Traces of powers of H for five Pauli strings on two qubits

Each site has a spin ½ with Pauli matrices X, Y, Z, and a string is a product of these. From symmetries and four moments of the spectrum, bound the lowest eigenvalue E₀ of
  (a) H = −X₁X₂ + 2Z₁X₂ − Y₁X₂ − 2X₁Z₂ + 2Z₁Z₂
  (b) H = 3X₁X₂ + 4Z₁X₂ − 2Y₁X₂ − 2X₁Z₂ + 3Z₁Z₂

Bounds are rounded outwards (lower ones down, upper ones up). Percentages come from the rounded numbers as printed.

(a) Let τ be the trace divided by 4, which picks out the constant term. Then τ(H) = 0 and τ(H²) = 1 + 4 + 1 + 4 + 4 = 14. The commuting pairs give
  2(−X₁X₂)(2Z₁Z₂) = 4Y₁Y₂
  2(2Z₁X₂)(−2X₁Z₂) = −8Y₁Y₂
  2(−Y₁X₂)(−2X₁Z₂) = −4Z₁Y₂
  2(−Y₁X₂)(2Z₁Z₂) = −4X₁Y₂
so H² = 14 − 4Y₁Y₂ − 4Z₁Y₂ − 4X₁Y₂. Pairing equal strings, τ(H³) = 0 and τ(H⁴) = 14² + 4² + 4² + 4² = 244.

By Samuelson's inequality, a value taken by a fraction w of a list is within √(variance·(1/w − 1)) of its mean. With w = 1/4, E₀ ≥ −√(14·3) = −√42 ≥ −6.4808.

The string Y₂ anticommutes with every term, so −E₀ is a level of equal multiplicity, and E₀² fills at least 1/2 of the spectrum of H². For H², the variance is τ(H⁴) − τ(H²)². Here the mean is 14 and the variance is 244 − 196 = 48. So E₀² ≤ 14 + √(48·1) = 14 + 4√3, and E₀ ≥ −4.5748.

The best mixed state proportional to (H − b)² has as its energy the lower root of τ(H²)x² − τ(H³)x − τ(H²)². From 14x² − 196 = 0, E₀ ≤ −√14 ≤ −3.7416. To do better, take the state (unnormalized, with Z = 1 on ↑):
  (4 + 2i)|↑↑⟩ + (−3 − 6i)|↑↓⟩ + 7|↓↑⟩ + (3 + 3i)|↓↓⟩ on sites 1 and 2, with ⟨X₁X₂⟩ = −1/22, ⟨X₁Z₂⟩ = 5/6, ⟨Y₁X₂⟩ = 8/11, ⟨Z₁X₂⟩ = −15/22, ⟨Z₁Z₂⟩ = −14/33
This gives ⟨H⟩ = 1/22 + 2·(−15/22) − 8/11 − 2·(5/6) + 2·(−14/33) = −301/66 ≤ −4.5606.

Hence −4.5748 ≤ E₀ ≤ −4.5606, a gap of 0.31% of the trial energy's depth below the spectrum's mean (at 0). Numerically (uncertified) E₀ ≈ −4.5747, so the upper bound has over 99% of the slack.

(b) Here τ(H²) = 9 + 16 + 4 + 4 + 9 = 42. The commuting pairs give
  2(3X₁X₂)(3Z₁Z₂) = −18Y₁Y₂
  2(4Z₁X₂)(−2X₁Z₂) = −16Y₁Y₂
  2(−2Y₁X₂)(−2X₁Z₂) = −8Z₁Y₂
  2(−2Y₁X₂)(3Z₁Z₂) = −12X₁Y₂
so H² = 42 − 34Y₁Y₂ − 8Z₁Y₂ − 12X₁Y₂. Pairing equal strings, τ(H³) = 0 and τ(H⁴) = 42² + 34² + 8² + 12² = 3128.

With w = 1/4, E₀ ≥ −√(42·3) = −3√14 ≥ −11.2250.

The string Y₂ anticommutes with every term, so E₀² fills at least 1/2 of the spectrum of H². Here the mean is 42 and the variance is 3128 − 1764 = 1364. So E₀² ≤ 42 + √(1364·1) = 42 + 2√341, and E₀ ≥ −8.8844.

From 42x² − 1764 = 0, E₀ ≤ −√42 ≤ −6.4807. To do better, take the state:
  (2 − i)|↑↑⟩ − 5|↑↓⟩ + (5 − 2i)|↓↑⟩ + 2|↓↓⟩ on sites 1 and 2, with ⟨X₁X₂⟩ = −2/3, ⟨X₁Z₂⟩ = 44/63, ⟨Y₁X₂⟩ = 8/21, ⟨Z₁X₂⟩ = −40/63, ⟨Z₁Z₂⟩ = −5/7
This gives ⟨H⟩ = 3·(−2/3) + 4·(−40/63) − 2·(8/21) − 2·(44/63) + 3·(−5/7) = −557/63 ≤ −8.8412.

Hence −8.8844 ≤ E₀ ≤ −8.8412, a gap of 0.49% of the trial energy's depth below the spectrum's mean (at 0). Numerically E₀ ≈ −8.88439, so the upper bound has over 99% of the slack.